From D towards DQG, one inequality at a time: HGeN, (8e, 8o)

The model geometry is linear, with these bond lengths in Å: Ge–N 1.63; Ge–H 1.52. H is the Coulomb Hamiltonian of 8 electrons in the 8 natural orbitals of a ¹A₁ CASSCF/cc-pVDZ solution, with 16 inner orbitals (9 a₁, 1 a₂, 3 b₁, 3 b₂) kept full. This finite model is defined by its integrals in double precision, and its lower bounds say nothing about the continuum.

Orbitals (C2v labels; main atomic weights):
1 (a₁): σ(Ge–H); Ge 4s 44%, H 1s 38%
2 (a₁): σ(Ge–N); N 2p 59%, Ge 4p 16%
3 (b₁), 4 (b₂): π(Ge–N); N 2p 59%, Ge 4p 40%
5 (b₁), 6 (b₂): π*(Ge–N); Ge 4p 59%, N 2p 40%
7 (a₁): σ*(Ge–N, Ge–H); Ge 4s 41%, N 2p 30%
8 (a₁): σ*(Ge–N, Ge–H); Ge 4p 45%, H 1s 24%, non-valence 19%

The determinant Φ with occupations |22220000⟩ lies at −2130.1933 hartree. E is H's lowest singlet eigenvalue, in millihartree (mEh) from there, and −E will be called the correlation energy. Starting from the D lower bound, how much does each short violated inequality of type Q or G buy?

Energy bounds are rounded outwards (lower ones down, upper ones up). The gaps and percentages that follow come from the printed numbers.

⟨H⟩ is linear in the one- and two-electron density matrices (the moments), so its minimum under conditions that every state obeys is a lower bound, here certified in interval arithmetic. The minimizing moments are called the optimum. With annihilators a, occupations n = a†a and their total N, ⟨B†B⟩ ≥ 0 for any linear combination B of monomials aa (D), a†a† (Q) or a†a (G). The moments are spin-invariant, and obey the sum rules ⟨X(N − 8)⟩ = ⟨XS_z⟩ = 0 for X = 1 or a†a.

Full CI (492 ¹A₁ functions) gives a state Ψ with the leading weights |22220000⟩ 0.857, |22022000⟩ 0.024, |22200200⟩ 0.024, |22111100⟩ 0.024, |21121010⟩ 0.015, |21210110⟩ 0.015 and occupations 1.974, 1.930, 1.893, 1.893, 0.107, 0.107, 0.082, 0.013. Ψ proves E ≤ −172.14 and is numerically exact, so a lower bound's gap to that is its own slack. D gives E ≥ −4890.8, a gap of 2741% of the correlation energy, and DQG gives E ≥ −187.98 (9.2%, in 0.08 s). Each step below finds a few monomials that expose a violation in the last optimum, imposes the condition on all their combinations (a small block of its matrix), and minimizes again. Progress is given as a share of the way from D to DQG. Moments are uncertified, and those of the D optimum include the occupations 3.635, 3.115, 0.000, 0.000, 0.000, 0.000, 1.139, 0.109.

Step 1. The optimum violates G on orbitals 1 [σ(Ge–H)] and 2 [σ(Ge–N)]. For B = a†₁↑a₂↓, B†B = (1−n₁↑)n₂↓ = n₂↓ − n₁↑n₂↓ has the mean 0.010 in Ψ, but −2.974 in that optimum. Then E ≥ −4454.7, up by 436.1, and 9.3% of the way.

Step 2. The optimum violates Q on orbital 1 [σ(Ge–H)]. For B = a†₁↑a†₁↓, B†B = (1−n₁↑)(1−n₁↓) = 1 − n₁↑ − n₁↓ + n₁↑n₁↓ has the mean 0.007 in Ψ, but −2.423 in that optimum. Then E ≥ −4038.5, up by 416.2, and 18% of the way.

Step 3. The optimum violates G on orbitals 2 [σ(Ge–N)] and 7 [σ*(Ge–N, Ge–H)]. Take B₁ = a†₇↑a₂↓ and B₂ = a†₂↑a₇↓.
rounded mean of | Ψ | after step 2
B₁†B₁ = n₂↓(1−n₇↑) = n₂↓ − n₂↓n₇↑ | 0.941 | 0.182
B₂†B₂ = (1−n₂↑)n₇↓ = n₇↓ − n₂↑n₇↓ | 0.017 | −0.502
B₁†B₂ = a†₂↓a₇↑a†₂↑a₇↓ = −a†₂↑a†₂↓a₇↓a₇↑ | 0.108 | 2.386
The last column's −0.502 for B₂ is already impossible, and the cross term makes it worse. For B = B₁ − B₂, ⟨B†B⟩ = 0.182 − 0.502 − 2×2.386 = −5.092, against 0.742 in Ψ. Then E ≥ −3699.9, up by 338.6, and 25% of the way.

Step 4. The optimum violates G on orbitals 1 [σ(Ge–H)] and 2 [σ(Ge–N)]. Take B₁ = a†₁↑a₂↓ and B₂ = a†₂↑a₁↓.
rounded mean of | Ψ | after step 3
B₁†B₁ = (1−n₁↑)n₂↓ = n₂↓ − n₁↑n₂↓ | 0.010 | 0.000
B₂†B₂ = n₁↓(1−n₂↑) = n₁↓ − n₁↓n₂↑ | 0.032 | −0.196
B₁†B₂ = a†₂↓a₁↑a†₂↑a₁↓ = −a†₂↑a†₂↓a₁↓a₁↑ | −0.007 | 1.359
The last column's −0.196 for B₂ is already impossible, and the cross term makes it worse. For B = B₁ − B₂, ⟨B†B⟩ = 0.000 − 0.196 − 2×1.359 = −2.914, against 0.056 in Ψ. Then E ≥ −3502.8, up by 197.1, and 30% of the way.

Step 5. The optimum violates G on orbitals 2 [σ(Ge–N)], 4 [π(Ge–N)] and 7 [σ*(Ge–N, Ge–H)]. Take B₁ = a†₇↑a₄↓ and B₂ = a†₂↑a₄↓.
rounded mean of | Ψ | after step 4
B₁†B₁ = n₄↓(1−n₇↑) = n₄↓ − n₄↓n₇↑ | 0.915 | −0.123
B₂†B₂ = (1−n₂↑)n₄↓ = n₄↓ − n₂↑n₄↓ | 0.025 | −0.218
B₁†B₂ = −n₄↓a†₂↑a₇↑ | −0.001 | −0.711
The last column's −0.218 for B₂ is already impossible, and the cross term makes it worse. For B = B₁ + B₂, ⟨B†B⟩ = −0.123 − 0.218 − 2×0.711 = −1.763, against 0.938 in Ψ. Then E ≥ −3502.7, up by 0.1, and 30% of the way.

Step 6. The optimum violates G on orbitals 2 [σ(Ge–N)], 3 [π(Ge–N)] and 7 [σ*(Ge–N, Ge–H)]. Take B₁ = a†₇↑a₃↓ and B₂ = a†₂↑a₃↓.
rounded mean of | Ψ | after step 5
B₁†B₁ = n₃↓(1−n₇↑) = n₃↓ − n₃↓n₇↑ | 0.915 | −0.236
B₂†B₂ = (1−n₂↑)n₃↓ = n₃↓ − n₂↑n₃↓ | 0.025 | −0.405
B₁†B₂ = −n₃↓a†₂↑a₇↑ | −0.001 | −1.344
The last column's −0.405 for B₂ is already impossible, and the cross term makes it worse. For B = B₁ + B₂, ⟨B†B⟩ = −0.236 − 0.405 − 2×1.344 = −3.329, against 0.938 in Ψ. Then E ≥ −3348.4, up by 154.3, and 33% of the way.

Step 7. The optimum violates G on orbitals 1 [σ(Ge–H)] and 4 [π(Ge–N)]. For B = a†₁↑a₄↑, B†B = (1−n₁↑)n₄↑ = n₄↑ − n₁↑n₄↑ has the mean 0.012 in Ψ, but −0.886 in that optimum. Then E ≥ −3348.1, up by 0.3, and 33% of the way.

Step 8. The optimum violates G on orbitals 1 [σ(Ge–H)] and 3 [π(Ge–N)]. For B = a†₁↑a₃↑, B†B = (1−n₁↑)n₃↑ = n₃↑ − n₁↑n₃↑ has the mean 0.012 in Ψ, but −1.694 in that optimum. Then E ≥ −3192.6, up by 155.5, and 36% of the way.

Step 9. The optimum violates Q on orbitals 1 [σ(Ge–H)] and 2 [σ(Ge–N)]. Take B₁ = a†₁↑a†₁↓ and B₂ = a†₁↑a†₂↓.
rounded mean of | Ψ | after step 8
B₁†B₁ = (1−n₁↑)(1−n₁↓) = 1 − n₁↑ − n₁↓ + n₁↑n₁↓ | 0.007 | 0.000
B₂†B₂ = (1−n₁↑)(1−n₂↓) = 1 − n₁↑ − n₂↓ + n₁↑n₂↓ | 0.003 | −0.077
B₁†B₂ = −(1 − n₁↑)a†₂↓a₁↓ | 0.003 | −0.686
The last column's −0.077 for B₂ is already impossible, and the cross term makes it worse. For B = B₁ + B₂, ⟨B†B⟩ = 0.000 − 0.077 − 2×0.686 = −1.449, against 0.016 in Ψ. Then E ≥ −2875.0, up by 317.6, and 43% of the way.

Step 10. The optimum violates G on orbitals 1 [σ(Ge–H)] and 2 [σ(Ge–N)]. For B = a†₁↑a₂↑, B†B = (1−n₁↑)n₂↑ = n₂↑ − n₁↑n₂↑ has the mean 0.012 in Ψ, but −0.798 in that optimum. Then E ≥ −2837.7, up by 37.3, and 44% of the way.

Some later steps, taken in the same way:
step | type | the block's lowest eigenvalue | E ≥ | of the way | gap over −E
15 | G | −0.65 | −2619.9 | 48% | 1422%
20 | G | −0.27 | −2598.6 | 49% | 1410%
30 | G | −0.33 | −2537.8 | 50% | 1374%
40 | G | −0.22 | −2449.2 | 52% | 1323%

At step 10, withdrawing the block of step 1, 2, 3, 4, 5, 6, 7, 8, 9 or 10 would cost under 0.1, under 0.1, 269.4, 64.8, 299.1, 299.1, 5.0, 5.0, 341.4 or 37.3 mEh. After step 40, the whole matrices still have an eigenvalue of −0.71 in Q and −3.3 in G.